The 2pπ level of NaHe¹²⁺ at R = 1 bohr

An electron in ℝ³ has H = −½Δ − 11/r_A − 2/r_B in atomic units, with A and B fixed 1 apart. In ξ = r_A+r_B and η = r_B−r_A, 2pπ has axial angular momentum m = 1, no node in ξ and no node in η. We enclose the 2pπ eigenvalue E.

Bounds are rounded outwards (lower ones down, upper ones up). Gaps and percentages come from the printed numbers, unless stated otherwise.

At R = 0 the level is the 2p state of charge 13, at −169/8. At large R, 2pπ becomes A's n = 2 parabolic state with n₁ = 0, n₂ = 0, at −121/8. The multipole series −121/8 − 2/R + 12/(121R³) estimates −17.026, without proof.

With E = −2p², 2r_Ar_B(H−E) splits into
X = −∂(ξ²−1)∂ + 1/(ξ²−1) + p²(ξ²−1) − 13ξ on ξ > 1 and Y = −∂(1−η²)∂ + 1/(1−η²) + p²(1−η²) − 9η on |η| < 1.
Let α be X's lowest eigenvalue, and β Y's lowest. Both grow with p, and they cancel at the p of 2pπ. So any p and λ with α ≥ λ ≥ −β prove E ≥ −2p², and the reverse inequalities prove the reverse.

For a lower bound take p = 2.93 and λ = −3.8, and put ν = 13/2p = 650/293 and x = 5.86(ξ−1). Expand in Laguerre functions, f = √x e^(−x/2) Σ cₖLₖ⁽¹⁾(x), whose squared norms go as the binomials C(k+1,1). X is the diagonal 11.72(k+1) − ν(ν−1) − 13, plus D†D with D = x d/dx + x/2 − 357/293, minus 2.93/(x+11.72). D†D is a sum of squares that link neighbouring k. The last term is −1/4 plus more squares, since f²x/(x+11.72) is the minimum of (f−d)² + xd²/11.72 over a second series d with coefficients dₖ. Dropping the squares that reach k ≥ 2 can only lower X + 3.8. It leaves a diagonal tail ≥ 23.0 and this form, exact in the proof and rounded here:
−0.4330c₀² + 22.57c₁² + (0.7184c₀ + 2c₁)² + 0.25(c₀ − d₀)² + 0.5(c₁ − d₁)² + 0.04266(d₀ − d₁)².
Gaussian elimination, here and below on the exact form, gives the pivots 0.293 (d₀), 0.120 (c₀), 0.525 (d₁), 9.80 (c₁). Each negative one counts an eigenvalue under λ, and with no negative pivot, α ≥ −3.8.

On series Σ (2l+1)uₗPₗ⁽¹⁾(η) of associated Legendre functions, Y − 3.8 has the form Σ C(l+1,2)[(2l+1)(l²+l−12.8)uₗ² + 9(l+2)(uₗ−uₗ₊₁)² + 8.5849(l+2)(l+3)(uₗ−uₗ₊₂)²/(2l+3)]. Dropping the squares that reach l ≥ 7 leaves a tail ≥ 43.2 and this symmetric 6×6 band matrix:
l | diagonal | to l+1 | to l+2 | pivot
1 | 15.20 | −27 | −20.60 | 15.2
2 | 106.6 | −108 | −73.58 | 58.6
3 | 536.7 | −270 | −171.7 | 152
4 | 1859 | −540 | −327.8 | 428
5 | 4495 | −945 | – | 1731
6 | 9244 | – | – | 7228
With no negative pivot, β ≥ 3.8 and E ≥ −2(2.93)² ≥ −17.17.

For an upper bound keep every square, but set the coefficients with k ≥ 2 or l ≥ 7 to zero, which can only raise α and β. At p = 2.91, λ = −3.85 and ν = 650/291, X + 3.85 gives
−0.5156c₀² + 22.25c₁² + (0.7337c₀ + 2c₁)² + 2(−0.2663c₁)² + 0.25(c₀ − d₀)² + 0.5(c₁ − d₁)² + 0.04296(d₀ − d₁)² + 0.1289d₁²,
which is about −1.2 at (d₀, c₀, d₁, c₁) = (11, 13, 0, −1), so α < −3.85. Y − 3.85 gives Σ C(l+1,2)[(2l+1)(l²+l−12.85)uₗ² + 9(l+2)(uₗ−uₗ₊₁)² + 8.4681(l+2)(l+3)(uₗ−uₗ₊₂)²/(2l+3)], which is about −3470 at (u₁, u₂, u₃, u₄, u₅, u₆) = (100, 44, 15, 4, 1, 0). So β < 3.85 and E < −16.93.

Keeping N Laguerre and L Legendre terms, and tuning p, gives these bounds on E. The spreads are the distances between the two bounds on α, and on β, at the true p.
N | L | α spread | β spread | lower | upper | gap/(−E) | time
0 | 0 | – | – | −53.0 | none | – | 5 ms
2 | 2 | 0.0005 | 10 | −39.8 | −14.9 | 146% | 7 ms
2 | 4 | 0.0005 | 1 | −18.9 | −16.9 | 12% | 8 ms
2 | 6 | 0.0005 | 0.01 | −17.057 | −17.041 | 0.094% | 7 ms
2 | 8 | 0.0005 | 3×10⁻⁵ | −17.04266 | −17.04199 | 0.0039% | 10 ms
3 | 8 | 5×10⁻⁶ | 3×10⁻⁵ | −17.042157 | −17.042110 | 0.00028% | 9 ms
4 | 10 | 1×10⁻⁷ | 3×10⁻⁸ | −17.04211337 | −17.04211316 | 1.2×10⁻⁶% | 10 ms
The first row, with no squares, solves 4p + 6.5/p − 42.25/p² = 20.25. With long cuts but one whole group of squares omitted, the bound is −29.5 without p²(1−η²) (73% too low), −22.9 without 9(1−η) (34% too low), −17.61 without D†D (3.3% too low) and −17.093 without the differences of the dₖ (0.30% too low). The estimate −17.026 was 0.095% too high.

Uncertified, the eigenfunctions of X and Y for 2pπ have ⟨ξ⟩ = 1.381, ⟨ξ²⟩ = 1.978, ⟨η⟩ = 0.665 and ⟨η²⟩ = 0.497. So ⟨1/r_A⟩ = 2(1.381 + 0.665)/(1.978 − 0.497) = 2.76, ⟨1/r_B⟩ = 2(1.381 − 0.665)/(1.978 − 0.497) = 0.967. Their unrounded values give ⟨−½Δ⟩ = 15.3 and, by the virial theorem, dE/dR = 1.8.

Changing the number of η nodes from 0, cuts that reach a gap of 0.01% before rounding give:
level | ξ, η nodes | p | N | L | E
2pπ | 0, 0 | 2.9 | 2 | 7 | [−17.044, −17.041]
3dπ | 0, 1 | 2.1 | 3 | 7 | [−8.9220, −8.9215]
4fπ | 0, 2 | 1.7 | 4 | 7 | [−5.4754, −5.4747]
5gπ | 0, 3 | 1.3 | 4 | 8 | [−3.4554, −3.4550]
6hπ | 0, 4 | 1.1 | 5 | 9 | [−2.3721, −2.3719]